A lower bound worked in full for HONCO, (4e, 4o)

The model geometry is planar Cs, with these bond lengths in Å: C–O1 1.16; C–N 1.20; N–O2 1.37; O2–H 0.97. Angles: O2–N–C 135°, O1–C–N 164°, H–O2–N 105°. Dihedrals: O2–N–C–O1 180°, H–O2–N–C 180°. H is the Coulomb Hamiltonian of 4 electrons in the 4 natural orbitals of a ¹A′ CASSCF/cc-pVDZ solution, with 13 inner orbitals (11 a′, 2 a″) kept full.

Orbitals (Cs labels; main atomic weights):
1 (a″): mixed π; O1 2p 81%, N 2p 11%
2 (a′): in-plane π(C–O1); O1 2p 74%, C 2p 16%
3 (a′): in-plane π*(C–O1, C–N); C 2p 51%, O1 2p 21%, non-valence 14%
4 (a″): π*(C–O1, C–N); C 2p 45%, N 2p 18%, non-valence 23%

With E_pq = Σ_σ a†_pσ a_qσ, and leaving out the constant energy of the nuclei and inner orbitals, H = Σ h_pq E_pq + ½ Σ (pq|rs)(E_pq E_rs − δ_qr E_ps). The integrals below, rounded to whole millihartrees (mEh), define this finite model, whose lower bounds say nothing about the continuum. Those not related to them by permutation symmetry are zero.
h₁₁ = −2311, h₂₂ = −2307, h₃₃ = −1577, h₄₄ = −1410, h₁₄ = −478, h₂₃ = −482
(11|11) = 647, (22|22) = 618, (33|33) = 568, (44|44) = 542, (11|22) = 575, (11|33) = 527, (11|44) = 557, (22|33) = 564, (22|44) = 514, (33|44) = 511
(12|12) = 28, (13|13) = 15, (14|14) = 161, (23|23) = 171, (24|24) = 15, (34|34) = 21
(11|14) = 185, (11|23) = 162, (12|13) = 13, (12|24) = 9, (12|34) = 19, (13|24) = 14, (13|34) = 8, (14|22) = 146, (14|23) = 135, (14|33) = 110, (14|44) = 117, (22|23) = 165, (23|33) = 111, (23|44) = 97, (24|34) = 4

Enclose its lowest singlet energy E by a trial state and a certificate short enough to check.

Energy bounds are rounded outwards (lower ones down, upper ones up), and floors on eigenvalues and the certificate's constant are rounded down. Gaps come from the printed energies.

The determinant Φ with occupations |2200⟩ has E₀ = 2h₁₁ + 2h₂₂ + (11|11) + (22|22) + 4(11|22) − 2(12|12) = −5727. These orthogonal functions have its spin:
E₃₂E₄₁Φ, with squared norm 4 and coupling to Φ −2(13|24) + 4(14|23) = 512
E₃₂²Φ/2, with coupling to Φ (23|23) = 171, lies −2h₂₂ + 2h₃₃ − (22|22) + (33|33) − 4(11|22) + 4(11|33) + 2(12|12) − 2(13|13) = 1244 above it
E₄₁²Φ/2, with coupling to Φ (14|14) = 161
E₃₁²E₄₂²Φ/4, with coupling to Φ 0
On Φ and these, H − E₀ has the lower triangle [0; 512, 6650; 171, 502, 1244; 161, 502, 0, 1479; 0, 512, 161, 171, 2865]. The coefficients 1, −0.06, −0.11, −0.09, 0.02 give E ≤ −5727 − 66.4265/1.035 ≤ −5791.18. Full CI, which is numerically exact, gives E ≤ −5792.947, so the correlation energy E₀ − E is 65.947 mEh.

On 4 electrons, H is a sum over pairs of K = (h + h′)/3 + v, where h and h′ act on the pair's two electrons and v is their repulsion. A singlet has on average 3 singlet and 3 triplet pairs. Each costs at least K's lowest eigenvalue for its spin (the D condition). The normalized pair 11 has 2×(−2311)/3 + 647 = −893.7, and 12 has (−2311 − 2307)/3 + 575 ± 28. Here are K's blocks, as rounded lower triangles, each with a floor on its eigenvalues that was proved by exact elimination.
Singlet 11, 14, 22, 23, 33, 44: [−893.7; 36.3, −522.3; 28.0, 12.7, −920.0; 18.4, 33.0, 6.1, −559.7; 15.0, 11.3, 171.0, −70.2, −483.3; 161.0, −59.9, 15.0, 5.7, 21.0, −398.0] ≥ −988.2
Singlet 12, 13, 24, 34: [−936.3; 14.3, −754.0; −4.3, 154.0, −710.0; 149.0, −41.3, −59.7, −463.7] ≥ −982.4
Triplet 12, 13, 24, 34: [−992.3; −11.7, −784.0; 22.3, −116.0, −740.0; −121.0, 57.3, −67.7, −505.7] ≥ −1021.0
Triplet 14, 23: [−844.3; 5.0, −901.7] ≥ −902.2
So E ≥ −3×988.2 − 3×1021.0 = −6027.6, a gap of 356% of the correlation energy.

Holes give the Q condition. The full shell has the Fock elements F₁₁ = −2311 + 647 + 2×575 − 28 + 2×527 − 15 + 2×557 − 161 = 1450, F₂₂ = −2307 + 618 + 2×575 − 28 + 2×564 − 171 + 2×514 − 15 = 1403, F₃₃ = −1577 + 568 + 2×527 − 15 + 2×564 − 171 + 2×511 − 21 = 1988, F₄₄ = −1410 + 542 + 2×557 − 161 + 2×514 − 15 + 2×511 − 21 = 2099, F₁₄ = 319 and F₂₃ = 295, and the energy tr(h + F) = −665. Its 4 holes have −F for h and the same repulsion, and form 3 singlet and 3 triplet pairs.
Singlet 11, 14, 22, 23, 33, 44: [−319.7; 111.3, −465.0; 28.0, 12.7, −317.3; 18.4, 33.0, 94.3, −395.3; 15.0, 11.3, 171.0, 17.9, −757.3; 161.0, 15.1, 15.0, 5.7, 21.0, −857.3] ≥ −904.7
Singlet 12, 13, 24, 34: [−348.0; 76.7, −604.0; 48.7, 154.0, −638.3; 149.0, 11.7, 2.7, −830.3] ≥ −873.2
Triplet 12, 13, 24, 34: [−404.0; 50.7, −634.0; −30.7, −116.0, −668.3; −121.0, 4.3, −5.3, −872.3] ≥ −903.0
Triplet 14, 23: [−787.0; 5.0, −737.3] ≥ −787.5
So E ≥ −665 − 3×904.7 − 3×903.0 = −6088.1, a gap of 448%.

Subtracting squares first does better. Let γ_pq = ⟨E_pq⟩ and Γ_pq,rs = Σ_στ ⟨a†_pσ a†_qτ a_sτ a_rσ⟩ = Γ_qp,sr = Γ_rs,pq in a real state, so that ⟨H⟩ = Σ h_pq γ_pq + ½ Σ (pr|qs) Γ_pq,rs. ‖B‖² is ⟨B†B⟩ summed over any spin components, P†_pq = a†_p↑a†_q↓ + a†_q↑a†_p↓ (one term if p = q), and σ_pq = a†_p σ a_q with Pauli's matrices.
s₁ = ‖E₂₃ + 0.53E₁₄ + 0.19E₃₂ + 0.19E₄₁‖² = 0.0361γ₁₁ + 0.0361γ₂₂ + γ₃₃ + 0.2809γ₄₄ + 0.317Γ₁₄,₄₁ + 1.0361Γ₂₃,₃₂ + 0.2014Γ₁₁,₄₄ + 0.5814Γ₁₂,₄₃ + 1.1322Γ₁₃,₄₂ + 0.38Γ₂₂,₃₃
s₂ = ‖P†₁₁ + 0.22P†₂₂ + 0.11P†₄₄ + 0.06P†₃₃‖² = 1.0641 − γ₁₁ − 0.0484γ₂₂ − 0.0036γ₃₃ − 0.0121γ₄₄ + 0.5Γ₁₁,₁₁ + 0.0242Γ₂₂,₂₂ + 0.0018Γ₃₃,₃₃ + 0.00605Γ₄₄,₄₄ + 0.22Γ₁₁,₂₂ + 0.06Γ₁₁,₃₃ + 0.11Γ₁₁,₄₄ + 0.0132Γ₂₂,₃₃ + 0.0242Γ₂₂,₄₄ + 0.0066Γ₃₃,₄₄
s₃ = ‖E₂₁ + 0.9E₃₄ + 0.29E₂₄ + 0.27E₁₃‖² = γ₁₁ + 0.0729γ₃₃ + 0.8941γ₄₄ + 0.58γ₁₄ + Γ₁₂,₂₁ + 0.0729Γ₁₃,₃₁ + 0.0841Γ₂₄,₄₂ + 0.81Γ₃₄,₄₃ + 0.54Γ₁₁,₂₃ + 0.58Γ₁₂,₂₄ + 1.8Γ₁₃,₂₄ + 0.1566Γ₁₄,₃₂ + 0.486Γ₁₄,₃₃ + 0.522Γ₂₄,₄₃
s₄ = ‖σ₁₄ − 0.7σ₁₁ − 0.06σ₄₁‖² = 1.4808γ₁₁ + 3γ₄₄ − 4.2γ₁₄ − 1.47Γ₁₁,₁₁ − 2.0072Γ₁₄,₁₄ − 1.0036Γ₁₄,₄₁ + 3.948Γ₁₁,₁₄ + 0.36Γ₁₁,₄₄
s₅ = ‖σ₂₃ + 0.3σ₁₄ − 0.14σ₃₂ − 0.06σ₄₁‖² = 0.0108γ₁₁ + 0.0588γ₂₂ + 3γ₃₃ + 0.27γ₄₄ − 0.1872Γ₁₄,₁₄ − 0.0936Γ₁₄,₄₁ − 2.0392Γ₂₃,₂₃ − 1.0196Γ₂₃,₃₂ + 0.108Γ₁₁,₄₄ + 0.408Γ₁₂,₃₄ + 0.204Γ₁₂,₄₃ − 1.2336Γ₁₃,₂₄ − 0.6168Γ₁₃,₄₂ + 0.84Γ₂₂,₃₃
s₆ = ‖P†₂₂ − 0.23P†₁₁ + 0.12P†₃₃ + 0.02P†₄₄‖² = 1.0677 − 0.0529γ₁₁ − γ₂₂ − 0.0144γ₃₃ − 0.0004γ₄₄ + 0.02645Γ₁₁,₁₁ + 0.5Γ₂₂,₂₂ + 0.0072Γ₃₃,₃₃ + 0.0002Γ₄₄,₄₄ − 0.23Γ₁₁,₂₂ − 0.0276Γ₁₁,₃₃ − 0.0046Γ₁₁,₄₄ + 0.12Γ₂₂,₃₃ + 0.02Γ₂₂,₄₄ + 0.0024Γ₃₃,₄₄
s₇ = ‖E₁₄ − 0.18E₃₃ + 0.14E₃₂ + 0.1E₄₁‖² = 0.01γ₁₁ + 0.0196γ₂₂ + 0.0324γ₃₃ + γ₄₄ − 0.0504γ₂₃ + 1.01Γ₁₄,₄₁ + 0.0196Γ₂₃,₃₂ + 0.0324Γ₃₃,₃₃ + 0.2Γ₁₁,₄₄ + 0.28Γ₁₂,₄₃ + 0.028Γ₁₃,₄₂ − 0.396Γ₁₃,₄₃ − 0.0504Γ₂₃,₃₃
s₈ = ‖E₁₃ + 0.64E₂₄ + 0.58E₄₃ + 0.5E₁₂‖² = 0.25γ₂₂ + 1.3364γ₃₃ + 0.4096γ₄₄ + γ₂₃ + 0.25Γ₁₂,₂₁ + Γ₁₃,₃₁ + 0.4096Γ₂₄,₄₂ + 0.3364Γ₃₄,₄₃ + Γ₁₂,₃₁ + 0.58Γ₁₃,₂₄ + 1.16Γ₁₃,₃₄ + 0.64Γ₁₄,₂₂ + 1.28Γ₁₄,₃₂ + 0.7424Γ₂₃,₄₄
s₉ = ‖E₂₄ − 0.25E₂₁ − 0.22E₁₃ + 0.03E₃₄‖² = 0.0625γ₁₁ + 0.0484γ₃₃ + 1.0009γ₄₄ − 0.5γ₁₄ + 0.0625Γ₁₂,₂₁ + 0.0484Γ₁₃,₃₁ + Γ₂₄,₄₂ + 0.0009Γ₃₄,₄₃ + 0.11Γ₁₁,₂₃ − 0.5Γ₁₂,₂₄ − 0.015Γ₁₃,₂₄ − 0.44Γ₁₄,₃₂ − 0.0132Γ₁₄,₃₃ + 0.06Γ₂₄,₄₃

In ⟨H⟩ − 297.9s₁ − 170s₂ − 48s₃ − 19.2s₄ − 49.7s₅ − 47s₆ − 247.2s₇ − 30s₈ − 13s₉, these coefficients change:
constant: −1.0641×170 − 1.0677×47 ≥ −231.08
γ₁₁: −2311 − 0.0361×297.9 + 170 − 48 − 1.4808×19.2 − 0.0108×49.7 + 0.0529×47 − 0.01×247.2 − 0.0625×13 ≈ −2229.52
γ₂₂: −2307 − 0.0361×297.9 + 0.0484×170 − 0.0588×49.7 + 47 − 0.0196×247.2 − 0.25×30 ≈ −2277.79
γ₃₃: −1577 − 297.9 + 0.0036×170 − 0.0729×48 − 3×49.7 + 0.0144×47 − 0.0324×247.2 − 1.3364×30 − 0.0484×13 ≈ −2074.94
γ₄₄: −1410 − 0.2809×297.9 + 0.0121×170 − 0.8941×48 − 3×19.2 − 0.27×49.7 + 0.0004×47 − 247.2 − 0.4096×30 − 1.0009×13 ≈ −1878.04
γ₁₄: −956 − 0.58×48 + 4.2×19.2 + 0.5×13 = −896.7
γ₂₃: −964 + 0.0504×247.2 − 30 ≈ −981.54
Γ₁₁,₁₁: 323.5 − 0.5×170 + 1.47×19.2 − 0.02645×47 ≈ 265.48
Γ₁₂,₂₁: 28 − 48 − 0.25×30 − 0.0625×13 ≈ −28.31
Γ₁₃,₃₁: 15 − 0.0729×48 − 30 − 0.0484×13 ≈ −19.13
Γ₁₄,₁₄: 557 + 2.0072×19.2 + 0.1872×49.7 ≈ 604.84
Γ₁₄,₄₁: 161 − 0.317×297.9 + 1.0036×19.2 + 0.0936×49.7 − 1.01×247.2 ≈ −159.19
Γ₂₂,₂₂: 309 − 0.0242×170 − 0.5×47 ≈ 281.39
Γ₂₃,₂₃: 564 + 2.0392×49.7 ≈ 665.35
Γ₂₃,₃₂: 171 − 1.0361×297.9 + 1.0196×49.7 − 0.0196×247.2 ≈ −91.83
Γ₂₄,₄₂: 15 − 0.0841×48 − 0.4096×30 − 13 ≈ −14.32
Γ₃₃,₃₃: 284 − 0.0018×170 − 0.0072×47 − 0.0324×247.2 ≈ 275.35
Γ₃₄,₄₃: 21 − 0.81×48 − 0.3364×30 − 0.0009×13 ≈ −27.98
Γ₄₄,₄₄: 271 − 0.00605×170 − 0.0002×47 ≈ 269.96
Γ₁₁,₁₄: 370 − 3.948×19.2 ≈ 294.2
Γ₁₁,₂₂: 28 − 0.22×170 + 0.23×47 = 1.41
Γ₁₁,₂₃: 26 − 0.54×48 − 0.11×13 = −1.35
Γ₁₁,₃₃: 15 − 0.06×170 + 0.0276×47 ≈ 6.1
Γ₁₁,₄₄: 161 − 0.2014×297.9 − 0.11×170 − 0.36×19.2 − 0.108×49.7 + 0.0046×47 − 0.2×247.2 ≈ 20.8
Γ₁₂,₂₄: 18 − 0.58×48 + 0.5×13 = −3.34
Γ₁₂,₃₁: 26 − 30 = −4
Γ₁₂,₃₄: 28 − 0.408×49.7 ≈ 7.72
Γ₁₂,₄₃: 270 − 0.5814×297.9 − 0.204×49.7 − 0.28×247.2 ≈ 17.45
Γ₁₃,₂₄: 38 − 1.8×48 + 1.2336×49.7 − 0.58×30 + 0.015×13 ≈ −4.3
Γ₁₃,₃₄: 16 − 1.16×30 = −18.8
Γ₁₃,₄₂: 270 − 1.1322×297.9 + 0.6168×49.7 − 0.028×247.2 ≈ −43.55
Γ₁₃,₄₃: 220 + 0.396×247.2 ≈ 317.89
Γ₁₄,₂₂: 18 − 0.64×30 = −1.2
Γ₁₄,₃₂: 28 − 0.1566×48 − 1.28×30 + 0.44×13 ≈ −12.2
Γ₁₄,₃₃: 16 − 0.486×48 + 0.0132×13 ≈ −7.16
Γ₂₂,₃₃: 171 − 0.38×297.9 − 0.0132×170 − 0.84×49.7 − 0.12×47 ≈ 8.17
Γ₂₂,₄₄: 15 − 0.0242×170 − 0.02×47 ≈ 9.95
Γ₂₃,₃₃: 222 + 0.0504×247.2 ≈ 234.46
Γ₂₃,₄₄: 8 − 0.7424×30 ≈ −14.27
Γ₂₄,₄₃: 8 − 0.522×48 − 0.06×13 ≈ −17.84
Γ₃₃,₄₄: 21 − 0.0066×170 − 0.0024×47 ≈ 19.77
Sharing each, unrounded, among its equal moments gives new integrals, and a new K.
Singlet 11, 14, 22, 23, 33, 44: [−955.39; −3.32, −923.53; 1.41, −0.85, −955.76; −0.95, 12.90, 1.99, −877.39; 6.10, −5.06, 8.17, −65.56, −832.60; 20.80, −45.89, 9.95, −10.09, 19.77, −712.10] ≥ −957.47
Singlet 12, 13, 24, 34: [−955.75; −3.59, −926.95; −5.12, −23.92, −885.60; 12.58, 0.10, −75.51, −834.64] ≥ −957.48
Triplet 12, 13, 24, 34: [−899.13; 0.41, −888.69; 1.78, 19.63, −856.95; −4.86, −18.90, −57.67, −778.68] ≥ −899.36
Triplet 14, 23: [−605.16; 25.10, −693.74] ≥ −700.36
So E ≥ −231.08 − 3×957.48 − 3×899.36 = −5801.60, a gap of 13%, and with the short trial state −5801.60 ≤ E ≤ −5791.18.

What each square buys, with the weights optimized afresh each time:
square | E ≥ with those up to it | E ≥ with all but it
s₁ | −5906.3 | −5941.3
s₂ | −5892.3 | −5880.2
s₃ | −5870.7 | −5837.7
s₄ | −5864.5 | −5856.5
s₅ | −5845.3 | −5825.1
s₆ | −5834.2 | −5820.8
s₇ | −5821.2 | −5829.8
s₈ | −5802.4 | −5821.2
s₉ | −5801.3 | −5802.4

A semidefinite program over all squares of aa, a†a† and a†a (DQG) certifies −5794.334 (a gap of 2.1%, in 0.03 s). Adding T1 and T2′, the sums of two squares of cubic operators whose three-electron terms cancel, gives −5793.249 (a gap of 0.46%, in 0.1 s).